Four electrons in a row of four wells, in one dimension

Four electrons (ħ = m = 1) move in the continuum on the whole line, in the potential v(x) = −4 exp(−(x + 4)²/0.5625) − 4 exp(−(x + 1)²/0.5625) − 4 exp(−(x − 1)²/0.5625) − 4 exp(−(x − 4)²/0.5625). They have the softened Coulomb repulsion w(r) = 0.5/√(r² + 0.25). E is the lowest singlet, and E′ the lowest triplet.

Bounds, including those on v, orbital energies and Onsager's cost, are rounded outwards (lower ones down, upper ones up). Gaps and the percentage recovered come from the printed numbers.

Cutting the line at ±8 with Neumann conditions can only lower E, and v ≥ −0.001 outside. With one, two, three or four electrons out there, their repulsion dropped and the rest bounded as below, the energy is at least −7.240 − 0.001 = −7.241, −4.995 − 2 × 0.001 = −4.997, −2.670 − 3 × 0.001 = −2.673 or −4 × 0.001 = −0.004. So a lower bound for |x| < 8 holds on the whole line, up to −7.241.

Inside the cuts, orbitals 1 to 4 have energies of at least −2.670, −2.453, −2.449, −2.308. Dropping w gives E ≥ −2 × 2.670 − 2 × 2.453 = −10.246.

Onsager: w is positive definite, so the four electrons with countercharges 0.9, 0.9, 0.9 and 0.9 at −4, −1, 1 and 4 have energy ≥ 0, self-terms included. In place of their repulsion, v gains 0.9w(|x + 4|) + 0.9w(|x + 1|) + 0.9w(|x − 1|) + 0.9w(|x − 4|), at a cost of ½(4 + 0.9² + 0.9² + 0.9² + 0.9²)w(0) + 0.81w(2) + 1.62w(3) + 1.62w(5) + 0.81w(8) ≤ 4.295. The new levels inside the cuts give E ≥ −2 × 1.482 − 2 × 1.426 − 4.295 = −10.111, recovering 13% of w's effect (about 1.06).

A preliminary trial state gives E ≤ −9.18. Bazley's inequality w ≥ P[P(w + c)⁻¹P]⁻¹P − c holds for any projection P and shift c > 0. If P keeps the orbital products with energy under the cutoff −9.18 + 6c, all others stay at or above −9.18, and a finite matrix gives the bound. Projected singly, the pairs in the orbitals (1,1,2,2), even or odd under exchange, would trade means for harmonic means:
pair | number | ⟨w⟩ | 1/⟨1/(w + 0.2)⟩ − 0.2
(1,1) even | 1 | 0.512 | 0.416
(1,2) odd | 3 | 0.145 − 0.008 ≈ 0.137 | 0.131
(1,2) even | 1 | 0.145 + 0.008 ≈ 0.153 | 0.137
(2,2) even | 1 | 0.384 | 0.200
First order is about −10.246 + 0.512 + 3 × 0.137 + 0.153 + 0.384 ≈ −8.786. The cutoff −7.98 keeps 29 singlets and gives −9.204. The best trial state's main configurations in the first eight orbitals have these uncertified weights.
orbitals | energy | in that matrix's lowest state | in the best trial state
(1,1,3,3) | −2 × 2.670 − 2 × 2.449 = −10.238 | 0.4617 | 0.4575
(1,1,2,2) | −2 × 2.670 − 2 × 2.453 = −10.246 | 0.4535 | 0.4488
(2,2,4,4) | −2 × 2.453 − 2 × 2.308 = −9.522 | 0.0344 | 0.0381
(3,3,4,4) | −2 × 2.449 − 2 × 2.308 = −9.514 | 0.0314 | 0.0349
(1,1,2,4) | −2 × 2.670 − 2.453 − 2.308 = −10.101 | 0.0144 | 0.0145
(2,3,3,4) | −2.453 − 2 × 2.449 − 2.308 = −9.659 | 0.0024 | 0.0026
(1,2,2,3) | −2.670 − 2 × 2.453 − 2.449 = −10.025 | 0.0004 | 0.0005
all others | – | 0.0018 | 0.0031

Rayleigh–Ritz with walls at ±8 gives upper bounds, and gaps are relative to w's effect, 1.06.
c | cutoff | Neumann states | lower | upper | gap | time
0.2 | −7.98 | 29 | −9.204 | −9.184 | 1.9% | 40 ms
0.3 | −7.38 | 83 | −9.197 | −9.185 | 1.1% | 50 ms
0.7 | −4.98 | 367 | −9.1904 | −9.1872 | 0.30% | 0.14 s
1 | −3.18 | 894 | −9.1890 | −9.1875 | 0.14% | 0.46 s
With fewer states, Neumann cuts at ±5 give −9.518 inside and −8.236 outside, and walls there give −8.862. Neumann cuts at ±6 give −9.196 inside and −7.248 outside, and walls there give −9.182. Altogether −9.1890 ≤ E ≤ −9.1875.

The same method encloses the other states.
state | bound without w (inside the cuts) | main orbitals and weight | lower | upper | minus E
lowest triplet | −10.242 | (1,1,2,3), 91% | −9.1890 | −9.1874 | [−0.0015, 0.0016]
lowest quintet | −9.880 | (1,2,3,4), over 99% | −8.99892 | −8.99878 | [0.18858, 0.19022]

Other repulsions give:
w | E | E′ − E (≥ 0 by Lieb–Mattis)
0.05/√(r² + 0.25) | [−10.12902, −10.12894] | [0.00006, 0.00036]
0.125/√(r² + 0.25) | [−9.96428, −9.96391] | [0, 0.00051]
0.25/√(r² + 0.25) | [−9.6987, −9.6968] | [0, 0.0019]
0.75/√(r² + 0.25) | [−8.7055, −8.7024] | [0, 0.0032]